The 6fφ level of MgH¹²⁺ at R = 3 bohr

An electron in ℝ³ has H = −½Δ − 12/r_A − 1/r_B in atomic units, with A and B fixed 3 apart. In ξ = (r_A+r_B)/3 and η = (r_B−r_A)/3, 6fφ has axial angular momentum m = 3, 2 nodes in ξ and no node in η. We enclose the 6fφ eigenvalue E.

Bounds are rounded outwards (lower ones down, upper ones up). Gaps and percentages come from the printed numbers, unless stated otherwise.

At R = 0 the level is the 6f state of charge 13, at −169/72. At large R, 6fφ becomes A's n = 6 parabolic state with n₁ = 2, n₂ = 0, at −2.

With E = −(2/9)p², 2r_Ar_B(H−E) splits into
X = −∂(ξ²−1)∂ + 9/(ξ²−1) + p²(ξ²−1) − 39ξ on ξ > 1 and Y = −∂(1−η²)∂ + 9/(1−η²) + p²(1−η²) − 33η on |η| < 1.
Let α be X's third eigenvalue, and β Y's lowest. Both grow with p, and they cancel at the p of 6fφ. So any p and λ with α ≥ λ ≥ −β prove E ≥ −(2/9)p², and the reverse inequalities prove the reverse.

For a lower bound take p = 3.15 and λ = −7.55, and put ν = 39/2p = 130/21 and x = 6.3(ξ−1). Expand in Laguerre functions, f = x^(3/2) e^(−x/2) Σ cₖLₖ⁽³⁾(x), whose squared norms go as the binomials C(k+3,3). X is the diagonal 12.6(k+2) − ν(ν−1) − 39, plus D†D with D = x d/dx + x/2 − 109/21, minus 28.35/(x+12.6). D†D is a sum of squares that link neighbouring k. The last term is −9/4 plus more squares, since f²x/(x+12.6) is the minimum of (f−d)² + xd²/12.6 over a second series d with coefficients dₖ. Dropping the squares that reach k ≥ 4 can only lower X + 7.55. It leaves a diagonal tail ≥ 9.76 and this form, exact in the proof and rounded here:
−40.63c₀² − 112.1c₁² − 154.3c₂² − 56.63c₃² + (3.690c₀ + 4c₁)² + 4(2.690c₁ + 5c₂)² + 10(1.690c₂ + 6c₃)² + 2.25(c₀ − d₀)² + 9(c₁ − d₁)² + 22.5(c₂ − d₂)² + 45(c₃ − d₃)² + 0.7143(d₀ − d₁)² + 3.571(d₁ − d₂)² + 10.71(d₂ − d₃)².
Gaussian elimination, here and below on the exact form, gives the pivots 2.96 (d₀), −26.5 (c₀), 13.1 (d₁), −56.5 (c₁), 35.9 (d₂), 30.7 (c₂), 50.7 (d₃), 5.11 (c₃). Each negative one counts an eigenvalue under λ, and with 2 negative pivots, α ≥ −7.55.

On series Σ (2l+1)uₗPₗ⁽³⁾(η) of associated Legendre functions, Y − 7.55 has the form Σ C(l+3,6)[(2l+1)(l²+l−40.55)uₗ² + 33(l+4)(uₗ−uₗ₊₁)² + 9.9225(l+4)(l+5)(uₗ−uₗ₊₂)²/(2l+3)]. Dropping the squares that reach l ≥ 9 leaves a tail ≥ 49.45 and this symmetric 6×6 band matrix:
l | diagonal | to l+1 | to l+2 | pivot
3 | 92.89 | −231 | −61.74 | 92.9
4 | 1239 | −1848 | −454.6 | 665
5 | 8900 | −8316 | −1923 | 2830
6 | 44186 | −27720 | −6112 | 10730
7 | 154541 | −76230 | – | 43579
8 | 329351 | – | – | 115404
With no negative pivot, β ≥ 7.55 and E ≥ −(2/9)(3.15)² ≥ −2.205.

For an upper bound keep every square, but set the coefficients with k ≥ 4 or l ≥ 9 to zero, which can only raise α and β. At p = 3.13, λ = −8 and ν = 1950/313, X + 8 gives
−40.79c₀² − 113.1c₁² − 157.5c₂² − 64.67c₃² + (3.730c₀ + 4c₁)² + 4(2.730c₁ + 5c₂)² + 10(1.730c₂ + 6c₃)² + 20(0.7300c₃)² + 2.25(c₀ − d₀)² + 9(c₁ − d₁)² + 22.5(c₂ − d₂)² + 45(c₃ − d₃)² + 0.7188(d₀ − d₁)² + 3.594(d₁ − d₂)² + 10.78(d₂ − d₃)² + 25.16d₃²,
with pivots 2.97 (d₀), −26.3 (c₀), 13.2 (d₁), −56.4 (c₁), 36.0 (d₂), 30.4 (c₂), 75.9 (d₃), −8.04 (c₃), so α < −8. Y − 8 gives Σ C(l+3,6)[(2l+1)(l²+l−41)uₗ² + 33(l+4)(uₗ−uₗ₊₁)² + 9.7969(l+4)(l+5)(uₗ−uₗ₊₂)²/(2l+3)], which is about −793 at (u₃, u₄, u₅, u₆, u₇, u₈) = (33, 13, 4, 1, 0, 0). So β < 8 and E < −2.177.

Keeping N Laguerre and L Legendre terms, and tuning p, gives these bounds on E. The spreads are the distances between the two bounds on α, and on β, at the true p.
N | L | α spread | β spread | lower | upper | gap/(−E) | time
0 | 0 | – | – | −4.92 | none | – | 7 ms
4 | 2 | 0.07 | 27 | −3.46 | −2.00 | 66% | 9 ms
4 | 4 | 0.07 | 6 | −2.45 | −2.18 | 12% | 10 ms
4 | 6 | 0.07 | 0.07 | −2.2014 | −2.1953 | 0.28% | 8 ms
5 | 8 | 0.0001 | 0.0003 | −2.197157 | −2.197138 | 0.00086% | 9 ms
6 | 10 | 2×10⁻⁶ | 6×10⁻⁷ | −2.197141088 | −2.197140990 | 4.5×10⁻⁶% | 10 ms
The first row, with no squares, solves 16p + 19.5/p − 380.25/p² = 62.25. With long cuts but one whole group of squares omitted, the bound is −3.11 without 33(1−η) (42% too low), −2.76 without D†D (26% too low), −2.52 without p²(1−η²) (15% too low) and −2.227 without the differences of the dₖ (1.4% too low).

Uncertified, the eigenfunctions of X and Y for 6fφ have ⟨ξ⟩ = 2.204, ⟨ξ²⟩ = 5.815, ⟨η⟩ = 0.577 and ⟨η²⟩ = 0.373. So ⟨1/r_A⟩ = (2/3)(2.204 + 0.577)/(5.815 − 0.373) = 0.341, ⟨1/r_B⟩ = (2/3)(2.204 − 0.577)/(5.815 − 0.373) = 0.199. Their unrounded values give ⟨−½Δ⟩ = 2.09 and, by the virial theorem, dE/dR = 0.036.

Stretching MgH¹²⁺ in 6fφ, cuts that reach a gap of 0.01% before rounding give:
R | p | N | L | E
1.5 | 1.6 | 5 | 6 | [−2.2672, −2.2671]
3 | 3.1 | 5 | 8 | [−2.1972, −2.1971]
5 | 5.2 | 5 | 9 | [−2.1443, −2.1440]
8 | 8.2 | 5 | 12 | [−2.1018, −2.1017]
12 | 12 | 5 | 14 | [−2.0729, −2.0727]
25 | 25 | 4 | 20 | [−2.0378, −2.0375]